An electron in a layer with image forces and an electric field: local-energy bounds

In effective atomic units, H = −½ d²/dz² + 0.25/z + 0.02z acts in the 1D continuum region 0 < z < 6, with ψ = 0 on both walls. The 1/z term is the repulsion from an image charge. The electric force is 0.02, towards the left wall. Bound E, the lowest level, from both sides.

Bounds, including intermediate ones, are rounded outwards (lower ones down, upper ones up). Gaps and shortfalls come from the printed numbers.

Since 0.25/z + 0.02z ≥ 0.141, and the lowest level without it is at least 0.137, E ≥ 0.2780.

Put z = 6x and write ψ = f(x). On 0 < x < 1,
  Hf = [−25x f″ + (75 + 216x²)f]/(1800x).
The boundary conditions are f(0) = 0 and f(1) = 0. If f > 0 inside, E lies between the extremes of the local energy e = Hf/f (Barta). For e to stay finite, f needs f″(0) = 3f′(0) and f″(1) = 0.

Degree 4 allows:
  f = x(1 − x)(2 + 5x − 4x²) = 2x + 3x² − 9x³ + 4x⁴,
  f′ = 2 + 6x − 27x² + 16x³,
  f″ = 6 − 54x + 48x²,
  1800x·Hf = 1575x² − 1443x³ + 948x⁴ − 1944x⁵ + 864x⁶,
  e = (525 + 44x + 360x² − 288x³)/(1200 + 3000x − 2400x²).
Expand both polynomials in x^j(1 − x)^(3 − j):
j | numerator | denominator | ratio
0 | 525 | 1200 | 0.438
1 | 1619 | 6600 | 0.245
2 | 2023 | 7200 | 0.281
3 | 641 | 1800 | 0.356
The denominators are positive, so f has no other zero and e is a weighted mean of the ratios. Rows 1 and 0 prove 0.245 ≤ E ≤ 0.438. Subdivision sharpens that to 0.286 ≤ E ≤ 0.438, with e least near x = 0.49.

Degree 6 allows:
  f = x(1 − x)(2 + 5x − x² − 6x³ + 3x⁴) = 2x + 3x² − 6x³ − 5x⁴ + 9x⁵ − 3x⁶,
  f′ = 2 + 6x − 18x² − 20x³ + 45x⁴ − 18x⁵,
  f″ = 6 − 36x − 60x² + 180x³ − 90x⁴,
  1800x·Hf = 1125x² + 1482x³ − 4227x⁴ + 1629x⁵ − 1305x⁶ + 1944x⁷ − 648x⁸,
  e = (375 + 869x − 540x² + 3x³ − 432x⁴ + 216x⁵)/(1200 + 3000x − 600x² − 3600x³ + 1800x⁴).
Expand both polynomials in x^j(1 − x)^(5 − j):
j | numerator | denominator | ratio
0 | 375 | 1200 | 0.3125
1 | 2744 | 9000 | 0.3049
2 | 6686 | 23400 | 0.2857
3 | 7347 | 24600 | 0.2987
4 | 3305 | 10800 | 0.3060
5 | 491 | 1800 | 0.2728
Rows 5 and 0, rounded outwards, prove 0.2727 ≤ E ≤ 0.3125.

The next level is Δ ≈ 0.439 higher. Polynomials fitted to flatten e about a numerical solution's energy, checked exactly, give:
degree | lower | upper | gap/Δ | seconds
6 | 0.2917 | 0.3009 | 0.021 | 0.008
8 | 0.29590 | 0.29656 | 0.0015 | 0.01
10 | 0.296223 | 0.296243 | 4.6e-5 | 0.01
12 | 0.29623306 | 0.29623337 | 7.1e-7 | 0.02

At E ≈ 0.2962 the eigenfunction's series begins x + 1.5x² − 2.80x³ − 2.65x⁴ + 3.24x⁵, and f/2 begins x + 1.5x² − 3x³ − 2.5x⁴ + 4.5x⁵. The printed f of degree 6 has ⟨z⟩ ≈ 3.113, against 3.121 for the eigenfunction (both uncertified). Its bounds are 0.091 Δ apart, while its mean energy is only 1.5e-5 Δ above E (from unrounded values). The comparison bound falls short of the best upper bound by 0.042 Δ (potential's minimum).

The lowest level of H + gz is concave in g, with slope ⟨z⟩. Local-energy bounds put it above 0.2993514 at g = 0.001, above 0.2931099 at g = −0.001 and below 0.2962333 at g = 0. The two chords give 3.1181 ≤ ⟨z⟩ ≤ 3.1234.